Closing an energy window from both sides: some out-of-plane π and unpaired electrons of Ti(CO)₂ with its C4–O5 bond stretched to 1.95 Å

Ti(CO)₂, bent to 120°, with its C4–O5 bond stretched from 1.15 to 1.95 Å. It lies in the xy plane. Bond lengths in Å: Ti–C2 1.97; C2–O3 1.15. We keep 8 electrons in 7 localized ROHF/def2-SVP orbitals of the quintet, and freeze the other 42. Filled in the mean field: 1 = πz(C2–O3), 2 = pz(O5). Half filled: 3 = p(C4), 4 = dyz(Ti), 5 = dxz(Ti), 6 = d(Ti) − p(C2) + p(O3). Empty: 7 = πz*(C2–O3).

H = Σ h_pq E_pq + ½ Σ (pq|rs)(E_pq E_rs − δ_qr E_ps), where E_pq = a_p†a_q + b_p†b_q, and a and b annihilate up and down electrons. Our bounds are for this finite model, defined by these rounded integrals, with h_pq = h_qp, (pq|rs) = (qp|rs) = (rs|pq) and all others zero. Repulsion integrals under 2 were replaced by their mean field. All energies are in millihartree.
h11 = −2245, h22 = −1952, h33 = −1911, h44 = −2163, h55 = −2181, h66 = −2015, h77 = −1880, h14 = −10, h15 = 16, h17 = −13, h24 = 11, h25 = 2, h27 = 4, h36 = 29, h45 = 6, h47 = 12, h57 = −6
(11|11) = 621, (11|22) = 91, (11|33) = 133, (11|44) = 184, (11|55) = 195, (11|66) = 323, (11|77) = 518, (22|22) = 731, (22|33) = 248, (22|44) = 155, (22|55) = 136, (22|66) = 118, (22|77) = 101, (33|33) = 493, (33|44) = 300, (33|55) = 268, (33|66) = 201, (33|77) = 158, (44|44) = 512, (44|55) = 516, (44|66) = 322, (44|77) = 242, (55|55) = 617, (55|66) = 347, (55|77) = 259, (66|66) = 360, (66|77) = 363, (77|77) = 554
(14|14) = 4, (15|15) = 4, (16|16) = 6, (17|17) = 140, (23|23) = 2, (24|24) = 5, (34|34) = 6, (35|35) = 2, (36|36) = 3, (45|45) = 21, (46|46) = 8, (47|47) = 15, (56|56) = 8, (57|57) = 18, (67|67) = 10
(11|14) = −25, (11|15) = 28, (11|17) = −101, (11|24) = −3, (11|45) = −12, (11|47) = 43, (11|57) = −45, (22|15) = −2, (22|17) = 6, (22|24) = 41, (22|25) = 10, (22|27) = −4, (22|45) = 6, (22|47) = −7, (22|57) = 5, (33|14) = 4, (33|15) = −6, (33|17) = 15, (33|24) = −14, (33|25) = −3, (33|36) = −3, (33|45) = 11, (33|47) = −19, (33|57) = 17, (44|14) = 12, (44|15) = −13, (44|17) = 29, (44|24) = −13, (44|25) = −3, (44|36) = −2, (44|47) = −49, (44|57) = 48, (55|14) = 13, (55|15) = −15, (55|17) = 32, (55|24) = −12, (55|25) = −3, (55|36) = −4, (55|45) = −5, (55|47) = −49, (55|57) = 63, (66|14) = 4, (66|15) = −4, (66|17) = 23, (66|24) = −7, (66|25) = −2, (66|36) = −3, (66|45) = −7, (66|47) = 2, (77|14) = −4, (77|15) = 6, (77|17) = 20, (77|24) = −4, (77|25) = −2, (77|36) = −2, (77|45) = −15, (77|47) = 38, (77|57) = −39
(14|15) = −4, (14|17) = 21, (14|47) = −3, (14|57) = 3, (15|17) = −22, (15|47) = 3, (15|57) = −3, (17|45) = −2, (17|47) = −3, (17|57) = 4, (23|34) = −2, (34|56) = −2, (45|57) = −2, (47|57) = −15

We want a narrow window on the energy E of the lowest quintet. Is the lower bound or the trial state more at fault? The variational 2-RDM (two-electron reduced density matrix) lower bound, or bootstrap, is a semidefinite program. Its unknowns are the one- and two-body moments (expectation values), and it minimizes ⟨H⟩ under conditions that the true state meets. The moments that it finds, the minimizer, need not be those of any state. They can be taken real, and averaged over spin rotations and the changes of orbitals' signs that leave H unchanged. For an open shell, averaging over rotations makes the program smaller but the bound weaker. We start with the sum rules ⟨N⟩ = 8, ⟨E_pq N⟩ = 8⟨E_pq⟩ and ⟨S²⟩ = 6, and with ⟨O†O⟩ ≥ 0 for every O that removes two electrons (the P condition), adds two (Q) or moves one (G). At each step we try further conditions, going on to larger ones, up to a limit, if none gains much. We shortlist them by their results, and from that list keep the cheapest that gains at least two thirds as much as the best. We then try some larger trial states, and take the smallest that would gain more than that condition did. As if full CI were out of reach, we allow at most 119 coefficients.

For orbital 1, say, α1 = a1†a1, β1 = b1†b1, α1′ = 1 − α1, S1 is its spin, and z1, s1 and d1 project on zero, single and double occupation. A configuration lists the number of electrons in each orbital. The upper bound comes from a cheap configuration-interaction (CI) trial state, here CI in the configurations 2211110, 0211112, 0211211, 0212111, 1211111, 1212011, 1210211, 1211012 and 1210112, at −10100.174. Its main configurations, with their weights rounded down, are 2211110 97.7%, 0211112 1.9%, 1211111 0.17%, 0211211 0.07%, 0212111 0.07%. We start from the minimizer's likeliest configuration, and add others, now and later, in order of their gains in perturbation theory. Numbers are computed in floating point unless they are called proved. Proved bounds are rounded outwards. Unproved energies and gains can be off by 1 in their last digit, as we round them so that they add up. Working uses the printed numbers, an expectation value given without working uses the unrounded moments, and a 0 may be a small number rounded.

Step 1. P, Q and G give −10102.089, which leaves a gap of 1.915. We show a few of the moments, rounded, in units of 10⁻⁴. We mostly pick ones that differ a lot from the trial state's, or that a test below depends on.
moment | meaning | trial state | minimizer
z1 | πz(C2–O3) empty | 211 | 237
S1·S3 | spin correlation of πz(C2–O3) and p(C4) | 2 | 100
S1·S6 | spin correlation of πz(C2–O3) and orbital 6 | 2 | 120
S4·S7 | spin correlation of dyz(Ti) and πz*(C2–O3) | −2 | −111
S5·S7 | spin correlation of dxz(Ti) and πz*(C2–O3) | −2 | −139
E74 | an electron from dyz(Ti) to πz*(C2–O3) | 39 | 137
E75 | an electron from dxz(Ti) to πz*(C2–O3) | −41 | −143
Against the trial state, the minimizer changes the terms of H that move no electrons by +7.03. Among the others, it saves most on moving an electron from dxz(Ti) to πz*(C2–O3) (−3.27), then an electron from dyz(Ti) to πz*(C2–O3) (−2.94), then a pair from πz(C2–O3) to πz*(C2–O3) (−1.92).

Erdahl's T1 condition is ⟨O†O + OO†⟩ ≥ 0 for any sum O of products of three annihilators. The three-body terms cancel. T2 is like T1, but for products of a creator followed by two annihilators. The negative eigenvalues of the whole T1 matrix, over spin orbitals, add up to −2408 in those units, with most weight on products of the orbitals 157 (15%), 147 (14%), 167 (10%) and 137 (10%). Those of T2 add up to −7688, led by 7†57 (6%), 7†47 (5%), 7†37 (4%) and 1†16 (4%).

To find the numbered tests, we scan thousands of simple inequalities at the minimizer, and pick a few that it breaks, favouring short ones with a large estimated gain.

(1) The spin of πz*(C2–O3) can't pair fully with dyz(Ti) and dxz(Ti) at once. They have spin j ≤ 1, and its product with a spin ½ is at least −(j + 1)/2. So S7·(S4 + S5) ≥ −s7.
⟨s7 + S4·S7 + S5·S7⟩ = 45 + (−111) + (−139) = −205, which is impossible. The trial state gives 28.5.

(2) X = β1′ + β6 − α1′ takes integer values, so X(X − 1) ≥ 0.
⟨½X(X − 1)⟩ = ⟨α1′ − α1′β1′ − α1′β6 + β1′β6⟩ = 254 − 237 − 172 + 92 = −63, which is impossible. The trial state gives 7.8.

Braces limit O to some orbitals. Three sets in braces give the orbitals for each of O's three factors. Doublet or quartet limits O to that spin. We can ask that a few orbitals have a positive reduced density matrix, with only the electron numbers and spins that the other orbitals can complete. Its higher moments are new unknowns, shared with any other condition on those orbitals.
A condition's cost is its number of Lagrange multipliers: one for an equation or inequality, and r(r + 1)/2 for each spin block with r rows, which makes 3724 for P, Q and G. Its least eigenvalue is that of its matrix at the current minimizer, in the moments' units, with a row for each distinct product of operators. Its gain is the rise in the bound when we add it and solve again. A density matrix has a row for each allowed state. Higher moments are chosen to make the least eigenvalue as large as possible, even where kept conditions share them.
To search for good orbitals for a type of condition, we estimate the gains of many choices, solve with up to three of the most promising, and list the best. Other candidates may just take the orbitals of a numbered test. In all we solve with 9 conditions, and list 7.
condition | cost | least eigenvalue | gain
(2) alone | 1 | – | 0.149
density matrix of {1,6} | 14 | −56 | 0.195
quartet T2 on {7}†{1,5,7}{4,5,7} | 21 | −147 | 0.527
doublet T2 on {6}†{1,4}{4,7} | 28 | −127 | 0.379
T2 on {1,6} | 39 | −147 | 0.173
density matrix of {4,5,7} | 76 | −18 | 0.946
(1) for every choice of orbitals | 105 | – | 0.216
We keep the density matrix of {4,5,7}, and the gap falls to 0.969.

We can also lower the upper bound. The trial state has 13 coefficients, one for each spin-adapted configuration, and we try some with more.
trial state | coefficients | fall in energy
the same CI with 1211210 and 1212110 added | 15 | 0.270
the same CI with 1211210, 1212110, 2211011 and 2210111 added | 17 | 0.288
CISD (up to two electrons moved from 2211110) | 96 | 0.290
CI with at most four singly occupied orbitals | 105 | −0.872
The condition gained more, so the trial state stays.

Step 2.
moment | meaning | trial state | minimizer
d7 | πz*(C2–O3) doubly occupied | 197 | 212
S1·S6 | spin correlation of πz(C2–O3) and orbital 6 | 2 | 103
S6·S7 | spin correlation of orbital 6 and πz*(C2–O3) | 2 | 102
E71 | an electron from πz(C2–O3) to πz*(C2–O3) | 476 | 516
E71² | a pair from πz(C2–O3) to πz*(C2–O3) | −2772 | −2839

The negative eigenvalues of T1 add up to −1321, led by 167 (20%), 137 (9%), 157 (6%) and 147 (6%). Those of T2 add up to −4613, led by 7†67 (6%), 1†16 (6%), 6†17 (6%) and 1†15 (3%).

(3) X = α1′ + α6 − α7 takes integer values, so X(X − 1) ≥ 0.
⟨½X(X − 1)⟩ = ⟨α7 + α1′α6 − α1′α7 − α6α7⟩ = 236 + 82 − 230 − 148 = −60, which is impossible. The trial state gives 3.

(4) The spin of orbital 6 can couple to πz*(C2–O3) only while that holds one electron, and S6·S7 is −¾ in a singlet and ¼ in a triplet. So S6·S7 ≤ ¼ s7.
⟨¼ s7 − S6·S7⟩ = ¼(49) − 102 ≈ −90, which is impossible. The trial state gives 5.7.

We solve with 12 conditions, and list 8.
condition | cost | least eigenvalue | gain
(3) alone | 1 | – | 0.209
quartet T2 on {7}†{1,5,7}{4,5,7} | 21 | 2.1 | 0.000
T1 on {1,6,7} | 37 | −128 | 0.260
T2 on {6,7} | 39 | −113 | 0.149
(4) for every choice of orbitals | 42 | – | 0.337
density matrix of {1,6,7} | 76 | −22 | 0.318
doublet T2 on {1,6,7}†{7}{1,6} | 78 | −128 | 0.255
T2 on {1,6,7}†{7}{1,6} | 99 | −128 | 0.255
The last addition has cut the gain of quartet T2 on {7}†{1,5,7}{4,5,7} from 0.527 to 0.000. We keep T1 on {1,6,7}, and the gap falls to 0.709.

trial state | coefficients | fall in energy
the same CI with 1211210 and 1212110 added | 15 | 0.270
the same CI with 1211210, 1212110, 2211011 and 2210111 added | 17 | 0.288
the same CI with 1211210, 1212110, 2211011, 2210111, 2111210 and 0111212 added | 19 | 0.290
CISD (up to two electrons moved from 2211110) | 96 | 0.290
We move to the same CI with 1211210 and 1212110 added, at −10100.444, and the gap falls to 0.439.

Step 3.
moment | meaning | trial state | minimizer
d7 | πz*(C2–O3) doubly occupied | 198 | 207
S1·S3 | spin correlation of πz(C2–O3) and p(C4) | 5 | 70
S3·S7 | spin correlation of p(C4) and πz*(C2–O3) | 2 | 65
E71 | an electron from πz(C2–O3) to πz*(C2–O3) | 490 | 510
E71² | a pair from πz(C2–O3) to πz*(C2–O3) | −2778 | −2809
Against the trial state, the minimizer changes the terms of H that move no electrons by +1.38. Among the others, it saves most on moving a pair from πz(C2–O3) to πz*(C2–O3) (−0.44), then an electron from πz(C2–O3) to πz*(C2–O3) (−0.26), then an electron from dyz(Ti) to πz*(C2–O3) (−0.25).

The negative eigenvalues of T1 add up to −1641, led by 137 (10%), 147 (7%), 157 (6%) and 133 (5%). Those of T2 add up to −5549, led by 1†13 (3%), 3†17 (3%), 7†37 (3%) and 1†14 (3%).

(5) Let T = S3 + S6, the spin of p(C4) and orbital 6, and R = S − T. They must couple to spin 2, so T·S = ½(S² + T² − R²) is 0 if T² = 0, and otherwise has these ranges: T² = ¾, −1 to 3/2; T² = 2, −2 to 3. So 3 + 6 T² − 5 T·S ≥ 0.
⟨T²⟩ = ⟨¾ s3 + ¾ s6 + 2 S3·S6⟩ = ¾(9997) + ¾(9980) + 2(2411) ≈ 19805
⟨T·R⟩ = ⟨S1·S3 + S2·S3 + S3·S4 + S3·S5 + S3·S7 + S1·S6 + S2·S6 + S4·S6 + S5·S6 + S6·S7⟩ = 70 + 0 + 2490 + 2487 + 65 + 10 + 0 + 2490 + 2492 + 3 = 10107
With T·S = T² + T·R, ⟨3 + 6 T² − 5 T·S⟩ = ⟨3 + T² − 5 T·R⟩ = 30000 + 19805 − 5(10107) = −730, which is impossible. The trial state gives 0.

(6) W = S4·S7 − 3 S3·S7 vanishes unless πz*(C2–O3) has an unpaired electron. If only orbital 4 has one too, W ≥ −¾, and if only 3 has, W ≥ −¾. If both have, W is −½ in the quartet and ½ ± ½√13 in the doublets. So, rounding down, W ≥ −(11/8) s7.
⟨(11/8) s7 + S4·S7 − 3 S3·S7⟩ = (11/8)(47) + (−13) − 3(65) ≈ −143, which is impossible. The trial state gives 44.

We solve with 15 conditions, and list 8.
condition | cost | least eigenvalue | gain
(5) alone | 1 | – | 0.052
(5) for every choice of orbitals | 21 | – | 0.125
(4) for every choice of orbitals | 42 | – | 0.111
density matrix of {3,4,7} | 76 | −9.6 | 0.042
T2 on {7}†{3,6}{1,3,5,7} | 148 | −76 | 0.100
T1 on {1,4,5,7} | 220 | −58 | 0.189
T2 on {3,6,7} | 423 | −102 | 0.103
quartet T2 on {1,4,5}†{1,4,5,7}{2,4,5,7} | 465 | −24 | 0.073
We keep T1 on {1,4,5,7}, and the gap falls to 0.250.

trial state | coefficients | fall in energy
the same CI with 2211011 and 2210111 added | 17 | 0.018
the same CI with 2211011, 2210111, 2111210 and 0111212 added | 19 | 0.020
CISD (up to two electrons moved from 2211110) | 96 | 0.020
The condition gained more, so the trial state stays.

We stop here, as the gap is under 0.3.

T2′ extends T2 by letting each of its two squares add its own single annihilators, on any of the same orbitals, to O.
These three additions cost 333. Leaving out each addition in turn would lose 0.051, 0.271 and 0.189. For comparison, with the last trial state, P, Q and G would leave 0.057 with all of T1 at a cost of 6958, or 0.021 with all of T2′ at a cost of 74781.

For the member of the multiplet with Sz = S, which S₊ annihilates, instead of the average over rotations, P, Q and G alone would cost 10675 and leave an energy gap of 0.021.

For the conditions that we kept, the Lagrange multipliers write H as a constant plus terms with nonnegative expectation values (a sum-of-squares certificate, too long to print). Rounding them and the trial state, checking in exact arithmetic and rounding the result outwards proves −10100.694 ≤ E ≤ −10100.443.
Evaluating the certificate in the trial state shows where the remaining gap is, rounded so as to add up: 0.021 in P, 0.023 in Q, 0.167 in G, 0.030 in the density matrix of {4,5,7}, 0.004 in T1 on {1,6,7} and 0.005 in T1 on {1,4,5,7}. Full CI, which is affordable here, gives −10100.465, so 0.021 of the gap is the trial state's own error.